The equation of state of the extended Hubbard model on a chain with four-rings and five sites per cell

Spin-½ electrons move on an infinite one-dimensional lattice with sites A, B, C, D and E in each cell. Each cell's bonds, with the far end's cell offset in brackets, are of three types:
  α: A–E
  β: B–C, C–D, B–C(1), C–D(1)
  γ: B–E, E–D(1)
Coordination numbers are 1 for A, 3 for B, D and E, and 4 for C.

  H = Σ_bonds [−t T_ij + V n_i n_j] + Σ_sites U d_i,

with T_ij = Σ_σ (c†_iσ c_jσ + h.c.), n_i = n_i↑ + n_i↓ and d_i = n_i↑ n_i↓. Here t = 1, V = 2 and U = 2. Let e(n) be the ground-state energy per site at n electrons per site. What do bounds on it prove about the chemical potential, the charge gap at n = 2/5 and phase separation?

Bounds are rounded outwards (lower ones down, upper ones up), and the lines' intercepts down; a tiny safety margin can shift even round values. Percentages come from the printed numbers.

Lower bounds come from Anderson's argument. In a symmetry-averaged state equivalent terms have equal means, so one cell of H − μ Σ n_i has the same mean as any cluster operator h with the same total coefficient for each type of term. That mean is at least the lowest level of h over all particle numbers. The equivalent sites are B ~ D. The coefficients are optimized on the sites A0 B0 C0 E0, and then on A0 B0 C0 E0 B1 C1 D1 D2, there with T_ij and S_i·S_j allowed on further pairs (S_i the spin at i), in 6 s a point. Sites are named by position, so B1 is site B of cell 1. Upper bounds are from matrix-product states of bond dimension up to 56. The gap between the two is given relative to the energy that the upper bound gains over uncorrelated sites, filled at random so as to minimize just the on-site terms.

At n = 2/5, with sites numbered from 1 as listed, the coefficients on four sites, at μ = −0.83, round to
  h = −T_14 − 4 T_23 − 2 T_24 + 2 d_1 + 4 d_2 + 2 d_3 + 2 d_4 + 2 n_1 n_4 + 8 n_2 n_3 + 4 n_2 n_4 + 0.83 n_1 + 1.66 n_2 + 0.83 n_3 + 0.83 n_4.
With 0, 1, 2, … electrons the lowest levels are about 0.00, −3.274, −3.275, −1.34, 1.52, 8.29, 16.42, 43.10, 74.30. The proved minimum gives e ≥ [−3.2747 − 0.83 × 2]/5 ≥ −0.987.

The table's other lower bounds, including all those on 8 sites, come from separate certificates that are not shown. Unless stated otherwise, what follows uses the better lower bound in each row. Each certificate holds at every density, as a line of slope μ below e(n).
n | lower bound, 4 sites | lower bound, 8 sites | upper bound | uncorrelated sites | gap | the better bound's line
1/5 | −0.640 | −0.547 | −0.502 | 0.112 | 7.3% | −0.147 − 2n
2/5 | −0.987 | −0.687 | −0.648 | 0.448 | 3.6% | −0.69 + 0.006n
4/5 | −0.844 | −0.083 | −0.001 | 1.792 | 4.6% | −1.956 + 2.341n
1 | −0.437 | 0.406 | 0.445 | 2.800 | 1.7% | −2.091 + 2.497n
6/5 | 0.660 | 0.927 | 0.930 | 4.432 | 0.086% | −9.39 + 8.597n
8/5 | 5.867 | 6.179 | 6.193 | 8.368 | 0.64% | −18.514 + 15.433n
9/5 | 9.290 | 9.396 | 9.438 | 10.672 | 3.4% | −23.595 + 18.328n
Exactly, e(0) = 0 and e(2) = 13.2.

Since e is convex, its slopes on either side of n lie between those of any chords to a lower and a higher density. The best chords give:
  n = 1/5: μ ≥ (−0.547 − 0)/0.2 ≥ −2.74 and μ ≤ (−0.648 + 0.547)/0.2 ≤ −0.50
  n = 2/5: μ ≥ (−0.687 + 0.502)/0.2 ≥ −0.93 and μ ≤ (−0.001 + 0.687)/0.4 ≤ 1.72
  n = 4/5: μ ≥ (−0.083 + 0.648)/0.4 ≥ 1.41 and μ ≤ (0.930 + 0.083)/0.4 ≤ 2.54
  n = 1: μ ≥ (0.406 + 0.001)/0.2 ≥ 2.03 and μ ≤ (0.930 − 0.406)/0.2 ≤ 2.62
  n = 6/5: μ ≥ (0.927 − 0.445)/0.2 ≥ 2.41 and μ ≤ (6.193 − 0.927)/0.4 ≤ 13.17
  n = 8/5: μ ≥ (6.179 − 0.930)/0.4 ≥ 13.12 and μ ≤ (9.438 − 6.179)/0.2 ≤ 16.30
  n = 9/5: μ ≥ (9.396 − 6.193)/0.2 ≥ 16.01 and μ ≤ (13.2 − 9.396)/0.2 ≤ 19.02
The charge gap at n = 2/5, the jump of the slope, is at most 1.72 + 0.93 = 2.65. Chords cannot show that it is positive.

If two densities coexist, e is linear between them. That rules out these pairs, and any that enclose them:
  0 and 2/5: mixed with weights 1/2 and 1/2, they have energy at least −0.344, but e(1/5) ≤ −0.502;
  1/5 and 4/5: mixed with weights 2/3 and 1/3, they have energy at least −0.393, but e(2/5) ≤ −0.648;
  2/5 and 1: mixed with weights 1/3 and 2/3, they have energy at least 0.041, but e(4/5) ≤ −0.001;
  1 and 8/5: mixed with weights 2/3 and 1/3, they have energy at least 2.330, but e(6/5) ≤ 0.930;
  6/5 and 9/5: mixed with weights 1/3 and 2/3, they have energy at least 6.573, but e(8/5) ≤ 6.193;
  8/5 and 2: mixed with weights 1/2 and 1/2, they have energy at least 9.689, but e(9/5) ≤ 9.438.

At a given μ the density minimizes e − μn. A line a + sn and a trial value Φ of e − μn then require a + (s − μ)n ≤ Φ.
  At μ = 2 the state with n = 4/5 reaches −1.601, so n ≥ (−1.601 + 0.690)/(0.006 − 2) ≥ 0.45 and n ≤ (−1.601 + 2.091)/(2.497 − 2) ≤ 0.99.
  At μ = 6 the state with n = 6/5 reaches −6.270, so n ≥ (−6.270 + 2.091)/(2.497 − 6) ≥ 1.19 and n ≤ (−6.270 + 9.390)/(8.597 − 6) ≤ 1.21.
  At μ = 10 the state with n = 6/5 reaches −11.070, so n ≥ (−11.070 + 9.390)/(8.597 − 10) ≥ 1.19 and n ≤ (−11.070 + 18.514)/(15.433 − 10) ≤ 1.38.
  At μ = 14.5 the state with n = 8/5 reaches −17.007, so n ≥ (−17.007 + 9.390)/(8.597 − 14.5) ≥ 1.29 and n ≤ (−17.007 + 18.514)/(15.433 − 14.5) ≤ 1.62.